Delsarte–Yudin and Cohn–Woo three-point bounds for 26 particles on the sphere S³ with the Riesz repulsion 1/r⁴

N = 26 classical particles lie on the unit sphere in ℝ⁴, and r is the chord between two. The energy E sums 1/r⁴ over all 325 pairs, and E₀ is its minimum.

Bounds are rounded outwards (lower ones down, upper ones up). The percentages that pairs and triples leave or close come from the printed bounds, and shares of the slack are rounded so that they add up.

With t = x·y = 1 − r²/2, a pair has f(t) = 1/(2 − 2t)². The zonal polynomials of S³ are P₁ = t, P₂ = (4t² − 1)/3, P₃ = 2t³ − t, P₄ = (16t⁴ − 12t² + 1)/5, P₅ = (16t⁵ − 16t³ + 3t)/3, P₆ = (64t⁶ − 80t⁴ + 24t² − 1)/7, … By the addition theorem, each structure factor S_k = 1 + (1/13) Σ_pairs P_k(t) is a sum of squares. For h = Σ c_k P_k,
E = 338 c₀ − 13 h(1) + Σ_pairs (f − h) + 13 Σ_(k≥1) c_k S_k,
so E₀ ≥ 338 c₀ − 13 h(1) if h ≤ f and c₁, c₂, … ≥ 0.

Where should h touch f? The uniform moments are ⟨t^j⟩ = 0, 1/4, 0, 1/8, 0, 5/64, … If S₁ to S_m vanished, a particle's 25 partners would have Σ t^j = 26⟨t^j⟩ − 1 = −1, 11/2, −1, 9/4, −1, 33/32, … up to j = m. Rule m, the Gauss or Radau quadrature for these sums, puts w partners at each root t of a polynomial. As f's derivatives are nonnegative, its Hermite interpolant there is an h ≤ f. Each has c_k ≥ 0, and proves E₀ ≥ 13 Σ w f. The last column is the rule's own 1 + Σ w P_(m+1)(t), which no real configuration can make negative. All entries are calculated from the unrounded t and w.
m | polynomial | t (w) | f(t) | lower bound | S_(m+1)
1 | 25t + 1 | −1/25 (25) | 0.2311 | 75.1 | −7.3
2 | (t + 1)(16t − 3) | −1 (4.79), 3/16 (20.21) | 0.06250, 0.3787 | 103.3 | −7.3
3 | 14t² + 2t − 3 | −0.540 (11.66), 0.397 (13.34) | 0.1054, 0.6875 | 135.1 | −3.0
4 | (t + 1)(18t² − 2t − 3) | −1 (1.53), −0.356 (12.68), 0.468 (10.8) | 0.06250, 0.1359, 0.8819 | 147.39 | −1.9
5 | 12t³ + 6t² − 4t − 1 | −0.789 (4.23), −0.211 (11.32), 1/2 (9.45) | 0.07814, 0.1704, 1.000 | 152.26 | 1.2
At m = 6, the rule has a root outside (−1, 1). Rule 5 has S₇ = 4.3, S₈ = 0.32, S₉ = −1.2, S₁₀ = 1.4, S₁₁ = 0.96. Imposing S_k ≥ 0 up to k = 20 gives 152.84.

For an explicit h of degree 5, round the nodes to −0.8, −0.8, −0.2, −0.2, 0.5, 0.5 (doubled where h is tangent). Calculated unrounded and shown to 4 decimals, f's divided differences are
order 0: 0.0772, 0.0772, 0.1736, 0.1736, 1, 1
order 1: 0.0857, 0.1608, 0.2894, 1.1806, 4
order 2: 0.125, 0.2143, 1.2731, 4.0278
order 3: 0.1488, 0.8145, 3.9352
order 4: 0.512, 2.4005
order 5: 1.4527
h = 0.0772 + 0.0857(t + 0.8) + 0.125(t + 0.8)² + 0.1488(t + 0.8)²(t + 0.2) + 0.512(t + 0.8)²(t + 0.2)² + 1.4527(t + 0.8)²(t + 0.2)²(t − 0.5)
= 0.2393 + 0.3973t + 0.5749t² + 1.6378t³ + 2.6911t⁴ + 1.4527t⁵
= 0.7194 + 1.6701 P₁ + 1.9449 P₂ + 1.5452 P₃ + 0.841 P₄ + 0.2724 P₅.
Here f − h = (t + 0.8)²(t + 0.2)²(t − 0.5)² f⁽⁶⁾(ξ)/720 ≥ 0, h(1) = 6.993 and E₀ ≥ 152.2.

Could real particles follow rule 5? Call its shells A, B, C. The polynomials ℓ_a = Σ ℓ_ak P_k that are 1 on shell a and 0 on the others are 0.194 − 0.388 P₁ + 1.008 P₂, 0.3515 − 0.7029 P₁ − 1.8262 P₂, 0.4545 + 1.0909 P₁ + 0.8182 P₂. Sums of their products would be uniform averages, so a pair in shell c, at t, would carry 26 Σ ℓ_ak ℓ_bk P_k(t)/n_k − ℓ_a(1)δ_bc − ℓ_b(1)δ_ac triangles with the other sides a and b, where n_k = 1, 4, 9 counts harmonics. The table uses the unrounded t and ℓ, and takes each triangle on one of its sides.
ab on c | Gram determinant | count
AA on A | −1.847 | 0.035
AB on A | −0.552 | −0.086
AC on A | 0.128 | 3.281
BB on A | 0.218 | 5.458
BC on A | 0.25 | 5.944
CC on A | −0.516 | 0.23
BB on B | 0.847 | 4.25
BC on B | 0.705 | 4.025
CC on B | 0.35 | 3.208
CC on C | 0.5 | 4.512
The count is negative for AB on A. The count is positive, although a negative determinant forbids the triangle, for AA on A and CC on A.

For three distinct particles x, y, z let u = x·y, v = x·z, p = y·z − uv and q = (1 − u²)(1 − v²). The zonal polynomials of the azimuths about x become Q₀ = 1, Q₁ = p, Q₂ = (3p² − q)/2, Q₃ = (5p³ − 3pq)/2, Q₄ = (35p⁴ − 30p²q + 3q²)/8, Q₅ = (63p⁵ − 70p³q + 15pq²)/8, … Averaged over triples, M_k[i, j] = 24⟨u^i v^j Q_k⟩ + ⟨u^(i+j) (1 − u²)^k⟩ is positive semidefinite, by the same addition theorem, and the Gram determinant requires q ≥ p². A semidefinite program adds this up to total degree D, and interval arithmetic verifies its bound.
D | moments | nearest shells t (w) with w > 0.06, uncertified | lower bound | seconds
10 | 66 | −0.82 (3.3), −0.4 (5.1), −0.12 (7.4), 0.51 (9.1) | 152.85 | 0.4
12 | 101 | …, −0.43 (3.8), −0.19 (6), −0.04 (2.7), 0.46 (2), 0.52 (7.2) | 153.10 | 0.9
14 | 146 | …, −0.33 (5.7), −0.1 (5.8), 0.27 (0.6), 0.51 (8.5), 0.61 (0.2) | 153.47 | 5.8
16 | 203 | …, −0.41 (2.5), −0.23 (7.1), 0.04 (2.5), 0.4 (1.5), 0.52 (7.6) | 153.78 | 34

The best of 1000 numerical descents has, numerically, 2 kinds of site (24 + 2), with t from −1 to 0.565. Its verified energy gives 153.78 ≤ E₀ ≤ 154.89. Pairs alone leave 1.3% of the upper bound. Triples close 0.5% of that at D = 10, 12.7% at D = 12, 30.7% at D = 14 and 45.9% at D = 16, leaving 0.72%.

At D = 14 the gain over pairs (uncertified) falls to 83% without M₀, 2% without M₁, 33% without M₂, 56% without M₃, 92% without M₄ and 81% without M₅. It stays above 95% without q ≥ p². These tests don't cover the other constraints. At D = 16, S₁ to S₉ are 0, 0.0013, 0, 0.0090, 0.0018, 1.8, 3.2, 0.51, 0.10 in the relaxed optimum (where 0 means under 10⁻⁴) and 0, 0.0070, 0, 0.035, 0, 1.9, 2.9, 0.70, 0.0075 in the trial. On the trial, the certificate's slack comes from penalized triangles (33%), M₅ (15%), M₁ (14%), M₃ (13%), M₂ (9%), M₄ (6%) and smaller terms (10%). No pair's slack can exceed the gap, so interval bounds on it show that a ground state has every r ≥ 0.5.